A moment bootstrap for the two-orbital Hubbard model on the square lattice at n = 2

Spin-½ electrons move on an infinite two-dimensional lattice. Each site i also has a second orbital, labelled i′. The bond vectors, in the lattice basis, are (1,0), (0,1). Each site has four bonds.

  H = Σ_bonds [−t T_ij − t′ T_i′j′] + Σ_sites [(U/2) q_i² + (U₂/2) q_i′² + U′ q_i q_i′],

with T_ij = Σ_σ (c†_iσ c_jσ + h.c.) and q_i = n_i − 1. Here t = 1, t′ = 0.5, U = 6, U₂ = 6 and U′ = 6. There are n = 2 electrons per site, and e is the ground-state energy per site. Which families of operators raise the lower bound on e most?

Bounds on e are rounded outwards (lower ones down, upper ones up). Gaps and percentages come from the rounded bounds.

For any operators O_a, the matrix ⟨O_a† O_b⟩ is positive semidefinite. The expectation values (moments) of a ground state averaged over the symmetries of H, particle–hole included, obey this. So the least energy of all symmetric moments that do, and that have the given density, is a lower bound, which a sum of squares certifies. Sites are named by position, so 10 is the site at (1,0). The equations of motion
  [c↑(11), H] = −[c↑(01) + c↑(10) + c↑(12) + c↑(21)] + 6(n↓(11) − ½) c↑(11) + 6 q(11′) c↑(11),
  [c↑(11′), H] = −0.5 [c↑(01′) + c↑(10′) + c↑(12′) + c↑(21′)] + 6(n↓(11′) − ½) c↑(11′) + 6 q(11) c↑(11′)
suggest which O to try.

Positive density matrices on single bonds, kept throughout, give e ≥ −4.1344. At that optimum the amplitudes g = ⟨c†_i↑ c_j↑⟩ around the unprimed orbital of a site have Σg² = 4 × 0.4583² ≈ 0.840, above Pauli's limit ⟨n↑⟩(1 − ⟨n↑⟩) = 0.500 × 0.500 ≈ 0.250. Operators are taken from windows: those of radius 0 and 1, counted in bonds, around the sites 00 01 10 hold 3 and 10 sites. Taking as O every c_i and c†_i in the largest window gives −2.4648. That optimum has Σg² = 4 × 0.223² ≈ 0.199. The orbital is empty, spin up, spin down or doubly occupied with probabilities 0.173, 0.327, 0.327 and 0.173, for which Cauchy–Schwarz allows 0.327(√0.173 + √0.173)² ≈ 0.226. Adding all on-site c†cc gives −1.4768.

Upper bounds come from trial states. Uncorrelated sites, filled at random so as to minimize just the on-site terms, have energy 0. A Hartree–Fock state in a doubled cell (local spins up to 0.47 per orbital, hardly any net spin) gives e ≤ −0.7538. Separate strips holding 4/5 of the bonds, in matrix-product states of bond dimension 120, give e ≤ −0.6501. A gap is the distance from a lower bound to −0.7538, relative to the energy 0.7538 gained over the uncorrelated sites.

Each round now tries every remaining family and keeps the best. One-site operators fill the window of radius 1, and the others that of radius 0, which has 2 bonds. Here a pair i, j is a bond; a triple i, j, k is any three connected sites; l is two bonds from i; b_iσ = (2n_i,−σ − 1)c_iσ; S is the spin. Adjoints and all spin components are included, and an index may be primed. A ground state also has ⟨[H, O]⟩ = 0, which is tried for number-conserving O of low degree whose equation needs no new moments. Trials above a size limit were skipped. Each entry is the rise of the rounded lower bound, in percent of the distance 0.7230 from −1.4768 to the upper bound, and 0 stands for anything under 0.05.
family | new moments at first | round 1 | round 2 | round 3 | round 4
{n_i, n_i², S_i S_i′, c†_i c_i′, S_i, c†_i c_j} | 226 | 0 | 0 | 0.1 | 0
{c_i c_i, c_i c_j} | 62 | 0 | 0 | 0.1 | 0
q_i c_j | 175 | 0 | 0.4 | 1.0 | kept
S_i c_j | 215 | 0.1 | kept | kept | kept
c†_i c_j c_j | 173 | 0 | 0.6 | kept | kept
q_i q_j | 12 | 0 | 0 | 0 | 0
S_i b_j | 215 | 0 | 0.2 | 0.2 | 0.1
c†_i c_j c_k | 760 | 0 | 0 | not tried | not tried
c_i c_j c_k | 14 | 0 | 0 | 0 | 0
c†_i c_l | 21 | 0 | 0 | 0 | 0
⟨[H, O]⟩ = 0 | 0 | 0 | 0 | 0 | 0.1
Once c†_i c_j c_j is in, the gain from q_i c_j grows from 0.4% to 1.0%. Once S_i c_j is in, the gain from c†_i c_j c_j grows from 0% to 0.6%.

In the ladder each row adds to those above it. The last columns are some uncertified means at one optimum. Sums and limits use their unrounded values.
added | moments | largest matrix | seconds for this solve alone | lower bound | gap | q_i² | q_i′² | q_i q_i′ | T_ij | T_i′j′ | Σg² | its Cauchy–Schwarz limit
bonds only | 282 | 36 | 0.1 | −4.1344 | 448% | 0.422 | 0.358 | −0.175 | 1.833 | 1.755 | 0.840 | 0.244
c_i | 288 | 36 | 0.2 | −2.4648 | 227% | 0.345 | 0.345 | −0.310 | 0.893 | 0.893 | 0.199 | 0.226
on-site c†cc | 430 | 100 | 0.5 | −1.4768 | 96% | 0.378 | 0.320 | −0.249 | 0.704 | 0.670 | 0.124 | 0.235
S_i c_j | 645 | 116 | 0.8 | −1.4758 | 96% | 0.381 | 0.326 | −0.253 | 0.704 | 0.672 | 0.124 | 0.236
c†_i c_j c_j | 842 | 132 | 1 | −1.4714 | 95% | 0.385 | 0.327 | −0.254 | 0.706 | 0.672 | 0.125 | 0.237
q_i c_j | 1043 | 148 | 1 | −1.4639 | 94% | 0.384 | 0.325 | −0.250 | 0.709 | 0.673 | 0.126 | 0.236
S_i b_j | 1301 | 164 | 2 | −1.4629 | 94% | 0.387 | 0.331 | −0.254 | 0.708 | 0.674 | 0.125 | 0.237
A spin with four neighbours has Σ_j S_i·S_j ≥ −1.5. In the row 'on-site c†cc', the unprimed orbital of a site holds a spin with probability 0.622, which allows −0.933, yet the sum is −0.998. The later rows respect this to 0.01 on that orbital.

From the bound −1.4629 after round 4, leaving out c_i costs 1.0993; on-site c†cc costs 0.7164; S_i c_j costs 0.0109; c†_i c_j c_j costs 0.0094; q_i c_j costs 0.0067; S_i b_j costs 0.0010.

The gap 0.7091 of the best bound splits among the terms of H by the difference of their uncertified means:
term | coefficient per site | mean in the bound | in the best trial state | part of the gap
q_i² | 3 | 0.38723 | 0.15755 | −0.689
q_i′² | 3 | 0.33069 | 0.05034 | −0.841
q_i q_i′ | 6 | −0.25425 | 0.00000 | 1.526
T_ij | −2 | 0.70836 | 0.53262 | 0.351
T_i′j′ | −1 | 0.67433 | 0.31224 | 0.362

Result: −1.4629 ≤ e ≤ −0.7538, a gap of 94%.